A parabolic quantum dot with Rashba coupling in a magnetic field

An electron in the continuum plane has H = ½π² + 18r² + 1.5(σ_xπ_y − σ_yπ_x) − 0.25σ_z, with π = p + 1.75(−y, x) for a field B = 3.5, Pauli matrices σ and ħ = m = e = 1. Enclose E, the second level with J = L_z + σ_z/2 = 1/2.

Bounds, including intermediate ones, are rounded outwards (lower ones down, upper ones up). Relative gaps and percentages come from the printed numbers.

The Fock–Darwin frequencies are Ω = √(36 + 3.0625) = 6.25 and Ω ± B/2 = 8 and 4.5. With n₊ and n₋ circular quanta, L_z = n₊ − n₋ and the energy is 6.25 + 8n₊ + 4.5n₋ − 0.25σ_z. The coupling raises n₊ while turning ↑ to ↓, with the squared element (1.5·8)²(n₊ + 1)/6.25 = 23.04(n₊ + 1), and raises n₋ while turning ↓ to ↑, with 7.29(n₋ + 1). The sector is a chain with energies aᵢ and bonds bᵢ from i to i + 1:
i | n₊, n₋, spin | aᵢ | bᵢ²
0 | 0, 0, ↑ | 6 | 23.04
1 | 1, 0, ↓ | 14.5 | 7.29
2 | 1, 1, ↑ | 18.5 | 46.08
3 | 2, 1, ↓ | 27 | 14.58
4 | 2, 2, ↑ | 31 | 69.12
5 | 3, 2, ↓ | 39.5 | 21.87
6 | 3, 3, ↑ | 43.5 | 92.16
7 | 4, 3, ↓ | 52 | 29.16
8 | 4, 4, ↑ | 56 | 115.2
9 | 5, 4, ↓ | 64.5 | 36.45

Cutting the chain gives upper bounds. For lower bounds, Cauchy–Schwarz trades each bond b of the tail for shifts −w and −b²/w of its two sites. If the tail then stays above ε, there are at most as many levels below ε as negative pivots dᵢ = aᵢ − ε − bᵢ²/dᵢ₊₁.

Keep 4 sites, with w alternating between 0.98 and 2.8 from b₃ on. Site 4 becomes 31 − 2.8 − 14.58/0.98 ≥ 13.32, and site 5 becomes 39.5 − 0.98 − 69.12/2.8 ≥ 13.83. Every two sites these rise by 5.1 and 4.3. At ε = 13.24:
  d₃ = 13.76 − 0.98 ≈ 12.78
  d₂ = 5.26 − 46.08/12.78 ≈ 1.65437
  d₁ = 1.26 − 7.29/1.65437 ≈ −3.1465
  d₀ = −7.24 + 23.04/3.1465 ≈ 0.082
With one negative pivot, E ≥ 13.24. The plain cut at ε = 13.39 has
  d₃ = 13.61
  d₂ = 5.11 − 46.08/13.61 ≈ 1.7242542
  d₁ = 1.11 − 7.29/1.7242542 ≈ −3.117915
  d₀ = −7.39 + 23.04/3.117915 ≈ −0.00045
With two negative pivots, E ≤ 13.39.

Keep 8 sites, with w alternating between 0.73 and 2.3 from b₇ on. Site 8 becomes 56 − 2.3 − 29.16/0.73 ≥ 13.7547945, and site 9 becomes 64.5 − 0.73 − 115.2/2.3 ≥ 13.6830434. Every two sites these rise by 2.5 and 2.5. At ε = 13.2489568:
  d₇ = 38.7510432 − 0.73 ≈ 38.02104
  d₆ = 30.2510432 − 92.16/38.02104 ≈ 27.827122
  d₅ = 26.2510432 − 21.87/27.827122 ≈ 25.4651193
  d₄ = 17.7510432 − 69.12/25.4651193 ≈ 15.03674215
  d₃ = 13.7510432 − 14.58/15.03674215 ≈ 12.781418274
  d₂ = 5.2510432 − 46.08/12.781418274 ≈ 1.6458094918
  d₁ = 1.2510432 − 7.29/1.6458094918 ≈ −3.178388053
  d₀ = −7.2489568 + 23.04/3.178388053 ≈ 0.00000073
With one negative pivot, E ≥ 13.2489568. The plain cut at ε = 13.2489583 has
  d₇ = 38.7510417
  d₆ = 30.2510417 − 92.16/38.7510417 ≈ 27.872783053
  d₅ = 26.2510417 − 21.87/27.872783053 ≈ 25.4664053055
  d₄ = 17.7510417 − 69.12/25.4664053055 ≈ 15.0368777192
  d₃ = 13.7510417 − 14.58/15.0368777192 ≈ 12.7814255156
  d₂ = 5.2510417 − 46.08/12.7814255156 ≈ 1.6458100344
  d₁ = 1.2510417 − 7.29/1.6458100344 ≈ −3.178388093
  d₀ = −7.2489583 + 23.04/3.178388093 ≈ −0.00000086
With two negative pivots, E ≤ 13.2489583.

In exact arithmetic, with gaps relative to the oscillator energy 6.25:
sites | first w | lower | upper | relative gap | seconds
2 | 4.3 | 12.3 | 16.7 | 0.70 | 0.04
3 | 3.7 | 13.1 | 15.0 | 0.30 | 0.04
4 | 0.98 | 13.24 | 13.39 | 0.024 | 0.04
5 | 2.8 | 13.248 | 13.272 | 0.0038 | 0.04
6 | 0.79 | 13.24895 | 13.24976 | 1.3e-4 | 0.04
8 | 0.73 | 13.2489568 | 13.2489583 | 2.4e-7 | 0.04
10 | 0.69 | 13.2489568824 | 13.2489568836 | 1.9e-10 | 0.05

The eigenstate's weights on sites 0 to 7 are about 0.0887, 0.2023, 0.5444, 0.1535, 0.0099, 0.0011, 3.0e-5 and 1.9e-6 (uncertified). They give ⟨σ_z⟩ ≈ 0.286. Second-order perturbation theory from site 1 gives 14.5 + 23.04/8.5 − 7.29/4 ≈ 15.388, which is above the best upper bound by 34% of 6.25.

The lowest level at six values of J:
J | without the coupling | lower | upper
3/2 | 14 | 10.11152 | 10.11153
1/2 | 6 | 3.73866 | 3.73867
−1/2 | 6.5 | 4.70968 | 4.70969
−3/2 | 11 | 8.18444 | 8.18445
−5/2 | 15.5 | 11.87778 | 11.87779
−7/2 | 20 | 15.68955 | 15.68956
Of these, J = 1/2 is the lowest. Any other J has n₊ ≥ 2 or n₋ ≥ 4, so its quanta carry at least 16. Completing squares with a share 0.4 of that energy absorbs the coupling, and leaves at least 6.25 + 0.6·16 + min(−0.25 − 2.88/0.4, 0.25 − 1.62/0.4) ≥ 8.400, so J = 1/2 is the ground state.